Confining the equilibrium size of ¹A₂″ in two electrons on four charges 2/3 (centred triangle)

Two electrons move in the continuum around fixed point charges: X(2), X(3) and X(4) form an equilateral triangle, at a distance R from X(1) at its centre. In atomic units Ĥ = h₁ + h₂ + 1/r₁₂ + C/R, with h = −∇²/2 − (2/3)/r_X(1) − (2/3)/r_X(2) − (2/3)/r_X(3) − (2/3)/r_X(4). Here C/R is the centres' exact repulsion, so C is 3·(4/9)/1 + 3·(4/9)/1.732 ≈ 2.103. The point group is D3h, with X(1) at (0, 0, 0)R, X(2) at (1.00, 0, 0)R, X(3) at (−0.50, 0.87, 0)R and X(4) at (−0.50, −0.87, 0)R. E(R) is the lowest level in ¹A₂″ (transforming like z). Where is its minimum, with the shape held fixed?

Bounds are rounded outwards (lower ones down, upper ones up), C is rounded down in the bound for small R, and each chord's constant term comes from its rounded slope. Gaps and the percentage come from the printed numbers, and the gaps are rounded up.

At each size, h is replaced by certified lower bounds on its levels, and 1/r₁₂ by the smaller (Q r₁₂ Q)⁻¹ on a set Q of orbital pairs. That is Bazley's lower bound on E, and it also gives a ρ below the next level. A normalized ψ of K correlated Gaussians gives the upper bound λ, with residual r = (Ĥ − λ)ψ. For a shift c that makes Ĥ + c positive, (Ĥ − E)(Ĥ − ρ)/(Ĥ + c) ≥ 0. This weighted form of Temple's inequality puts E within the gap μ(ρ + c)/(ρ − λ) of λ, for a certified μ ≥ ⟨r|(Ĥ + c)⁻¹|r⟩, rounded up far enough to cover the rounding of λ. An uncertified scan with a small basis locates the well and guides the choice of sizes. At R = 3.05, where ρ = −0.349 and c = 1.881:

K | λ | weighted gap
8 | −0.4022 | 0.00394·1.532/0.0532 ≤ 0.1135
16 | −0.4039 | 0.000657·1.532/0.0549 ≤ 0.0184
32 | −0.40418 | 0.000110·1.532/0.05518 ≤ 0.00306
64 | −0.404220 | 1.66×10⁻⁵·1.532/0.055220 ≤ 0.000461
128 | −0.4042255 | 3.23×10⁻⁶·1.532/0.0552255 ≤ 0.0000897

The well's lowest upper bound is U = −0.4042255, at R = 3.05. Other sizes, each with its own c, can do with fewer Gaussians where they lie well above that:

R | Bazley | ρ | K | λ | weighted gap | best lower bound L | seconds
1 | 0.0412 | 0.177 | 8 | 0.0495 | 0.00529·3.374/0.1275 ≤ 0.1400 | 0.0412 | 11
2.1 | −0.3784 | −0.289 | 32 | −0.37383 | 9.19×10⁻⁵·1.82/0.08483 ≤ 0.00198 | −0.37581 | 19
2.77 | −0.4069 | −0.339 | 128 | −0.4025646 | 3.10×10⁻⁶·1.592/0.0635646 ≤ 0.0000777 | −0.4026423 | 88
2.96 | −0.4082 | −0.346 | 128 | −0.4040715 | 3.09×10⁻⁶·1.534/0.0580715 ≤ 0.0000817 | −0.4041532 | 88
3.05 | −0.4081 | −0.349 | 128 | −0.4042255 | 3.23×10⁻⁶·1.532/0.0552255 ≤ 0.0000897 | −0.4043152 | 100
3.15 | −0.4078 | −0.352 | 128 | −0.4040578 | 2.91×10⁻⁶·1.491/0.0520578 ≤ 0.0000834 | −0.4041412 | 92
3.37 | −0.4060 | −0.369 | 128 | −0.402690 | 2.77×10⁻⁶·1.457/0.033690 ≤ 0.000120 | −0.402810 | 86
4.3 | −0.3914 | −0.372 | 64 | −0.38907 | 1.94×10⁻⁵·1.389/0.01707 ≤ 0.00158 | −0.39065 | 30
6 | −0.3837 | −0.385 | 32 | −0.359 | no bound | −0.3837 | 15
8 | −0.3714 | −0.373 | 32 | −0.333 | no bound | −0.3714 | 12
17 | −0.3300 | −0.331 | 32 | −0.298 | no bound | −0.3300 | 27

Scaling lengths by R turns R²Ĥ into a kinetic energy plus R times a fixed potential, so R²E is concave and lies above its chords. Between sizes a and b, R²(E − U) is therefore at least its own chord less |U|(R − a)(b − R). Give each size with L > U the reach w = R√((L − U)/|U|), rounded down. By Cauchy–Schwarz, E stays above U between two sizes whose reaches add up to more than the step between them:

R | L − U | w | w + next w, against the step
1 | 0.4454255 | 1.04 | 1.596 > 1.1
2.1 | 0.0284155 | 0.556 | 0.729 > 0.67
2.77 | 0.0015832 | 0.173 | 0.2125 > 0.19
2.96 | 0.0000723 | 0.0395 | —
3.05 | −0.0000897 | no reach | —
3.15 | 0.0000843 | 0.0454 | 0.2444 > 0.22
3.37 | 0.0014155 | 0.199 | 0.987 > 0.93
4.3 | 0.0135755 | 0.788 | 2.138 > 1.7
6 | 0.0205255 | 1.35 | 3.62 > 2
8 | 0.0328255 | 2.27 | 9.55 > 9
17 | 0.0742255 | 7.28 | —

For small R, uniting the centres and dropping the electrons' repulsion (1s², charge 8/3) gives E ≥ −64/9 + 2.1031/R, which is at least −0.11 up to R = 0.3. Its reach there is 0.255, and 1.295 > 0.7 joins it to R = 1. Over R ≤ 17, then, E is lowest between R = 2.96 and 3.15 (±3.1%), which proves a local minimum. The chords there, rounded down to R²E ≥ 3.6982590 − 2.4457053R and 3.8317996 − 2.4894891R, keep E above −0.404344 and −0.404351, so that minimum is in [−0.404351, −0.4042255]. Reaching R = 17 from there costs at least 0.0742255. The minimum is at least 0.040093 above separated centres with one 1s electron on a charge 2/3 and one 1s electron on another charge 2/3 (−2/9 − 2/9 = −4/9). Bazley's bounds alone first exceed U at R = 2.1 and 4.3, going outwards.